Magnetization steps of spins 3/2 on a sawtooth ring of 6 triangles

All 12 sites have spin s = 3/2. H = Σ J Sᵢ·Sⱼ over 18 bonds:
J = 3 on 1–2, 1–12, 2–3, 3–4, 4–5, 5–6, 6–7, 7–8, 8–9, 9–10, 10–11, 11–12
J = 1 on 1–3, 1–11, 3–5, 5–7, 7–9, 9–11
Bound the lowest energy E(S) of each total spin. With M the total Sᶻ, which M are provably the ground state's in H − hM?

Bounds on E(S) are rounded outwards (lower ones down, upper ones up). Gaps, steps and percentages come from the printed numbers.

The polarized state has E(18) = 12×6.75 + 6×2.25 = 94.5. A magnon Σ uᵢS⁻ᵢ lowers this by ε if εuᵢ = Σⱼ J sⱼ(uᵢ − uⱼ). Here Σⱼ J sⱼ is 12 on {1,3,5,7,9,11} and 9 on {2,4,6,8,10,12}, which leads to ε(ε − 9)(ε − 15)(ε − 18)(ε² − (39/2)ε + 135/4)²(ε² − (45/2)ε + 405/4)² = 0. The largest ε is 18. With each spin split into 2s spins 1/2, magnons are bosons whose hard cores and SᶻSᶻ repulsion (J > 0) only raise the energy, so E(18 − k) ≥ 94.5 − 18k, and ε is the saturation field. A mode with this ε has u = 1 on {1,3,5,7,9,11} and −1 on {2,4,6,8,10,12}.

For S = 5, split H − 7.3M into solvable pieces and their symmetry images, whose minima add up to a lower bound. S(A) sums the spins on the sites A, and a ⊗ b → c gives the sizes of two spins and of their sum. M′ is a piece's own M:
  1.4 S₁·S₂ − 1.4M′ is least at 3/2 ⊗ 3/2 → 0: 1.4×(−3.75) − 1.4×0 = −5.25 [12 images]
  0.6 S₁·S(2,12) − 1.5M′ is least at 3/2 ⊗ 3 → 3/2: 0.6×(−6) − 1.5×(3/2) = −5.85; likewise S₃·S(2,4), S₅·S(4,6), S₇·S(6,8), S₉·S(8,10) and S₁₁·S(10,12)
  0.5 S(1,2,3)² − 1.5M′ is least at spin 1/2: 0.5×0.75 − 1.5×(1/2) = −0.375; likewise S(1,11,12)², S(3,4,5)², S(5,6,7)², S(7,8,9)² and S(9,10,11)²
Bonds in several pieces get their full J: 1.4 + 1 + 0.6 = 3 on 1–2 (and bonds equivalent by symmetry). The pieces' fields total 3×1.5 + 2×1.4 = 7.3 on every site. Subtract the squares' s(s+1) terms, 33.75. The sum is −12×5.25 − 6×5.85 − 6×0.375 − 33.75 = −134.1, so at M = S, E(S) ≥ −134.1 + 7.3S.

A moment bound minimizes ⟨H⟩ requiring only ⟨O†O⟩ ≥ 0 for spin polynomials O of a given degree (at degree 3, scalars and vectors on connected sites), and that S² acts as S(S+1) in the moments used. From degree 2 it also uses two facts about a sector's lowest state: ⟨[H, Sᵢ·Sⱼ×Sₖ]⟩ = 0, and ⟨[O, [H, O]]⟩ ≥ 0 for O = Σ c Sᵢ·Sⱼ. At S = 5 the sizes are 9 (<0.1 s), 223 (0.3 s) and 821 (1 s) moments. Certified bounds on E(S), with the pieces retuned for each S:
S | multiplets | magnons ≥ | pieces ≥ | degree 1 ≥ | degree 2 ≥ | degree 3 ≥ | trial ≤
17 | 11 | 76.50 | 75.00 | 40.49 | 75.42 | 76.47 | 76.50
16 | 66 | 58.50 | 55.50 | 23.49 | 57.33 | 58.61 | 58.78
15 | 286 | 40.50 | 36.00 | 7.49 | 40.24 | 41.43 | 41.77
14 | 989 | 22.50 | 17.16 | −7.51 | 24.14 | 25.38 | 25.88
13 | 2871 | 4.50 | 0.00 | −21.51 | 9.05 | 10.36 | 10.99
12 | 7216 | −13.50 | −16.50 | −34.51 | −5.03 | −3.66 | −2.98
11 | 16,016 | −31.50 | −31.00 | −46.51 | −18.10 | −16.70 | −15.99
10 | 31,812 | −49.50 | −44.36 | −57.51 | −30.16 | −28.74 | −28.02
9 | 57,068 | −67.50 | −57.00 | −67.51 | −41.20 | −39.79 | −39.04
8 | 93,016 | −85.50 | −68.50 | −76.51 | −51.20 | −49.83 | −49.06
7 | 138,216 | −103.50 | −80.00 | −84.51 | −60.17 | −58.85 | −58.09
6 | 187,396 | −121.50 | −90.30 | −91.51 | −68.10 | −66.85 | −66.11
5 | 231,308 | −139.50 | −97.60 | −97.51 | −74.96 | −73.81 | −73.09
4 | 258,192 | −157.50 | −103.50 | −102.51 | −80.74 | −79.71 | −79.00
3 | 256,816 | −175.50 | −103.50 | −106.51 | −85.39 | −84.51 | −83.84
2 | 220,286 | −193.50 | −103.50 | −109.51 | −88.87 | −88.16 | −87.57
1 | 149,226 | −211.50 | −103.50 | −111.51 | −91.14 | −90.57 | −90.19
0 | 52,844 | −229.50 | −103.50 | −112.51 | −92.22 | −91.73 | −91.43

Relative to the spectrum's width, about 94.5 + 91.43 = 185.93, the worst gaps to the trial energies are 74% for magnons (at S = 0), 13% for pieces (at S = 5), 19% for degree 1 (at S = 17), 1.2% for degree 2 (at S = 9) and 0.41% for degree 3 (at S = 8).

M = S is lowest wherever its trial energy − hS is below the lower bound − hS′ of every other spin S′. That proves these steps below saturation:
  M = 0 between h = 0 and −90.57 + 91.43 = 0.86
  M = 1 between h = −90.19 + 91.73 = 1.54 and −88.16 + 90.19 = 2.03
  M = 2 between h = −87.57 + 90.57 = 3 and −84.51 + 87.57 = 3.06
  M = 14 between h = 25.88 − 10.36 = 15.52 and 41.43 − 25.88 = 15.55
  M = 15 between h = 41.77 − 25.38 = 16.39 and 58.61 − 41.77 = 16.84
  M = 16 between h = 58.78 − 41.43 = 17.35 and 76.5 − 58.78 = 17.72
  M = 17 between h = 76.5 − 58.61 = 17.89 and 94.5 − 76.5 = 18
The widest of these, at M = 0, spans 4.8% of the saturation field. The table leaves M = 3, 4, 5, 6, 7, 8, 9, 10, 11, 12 and 13 undecided.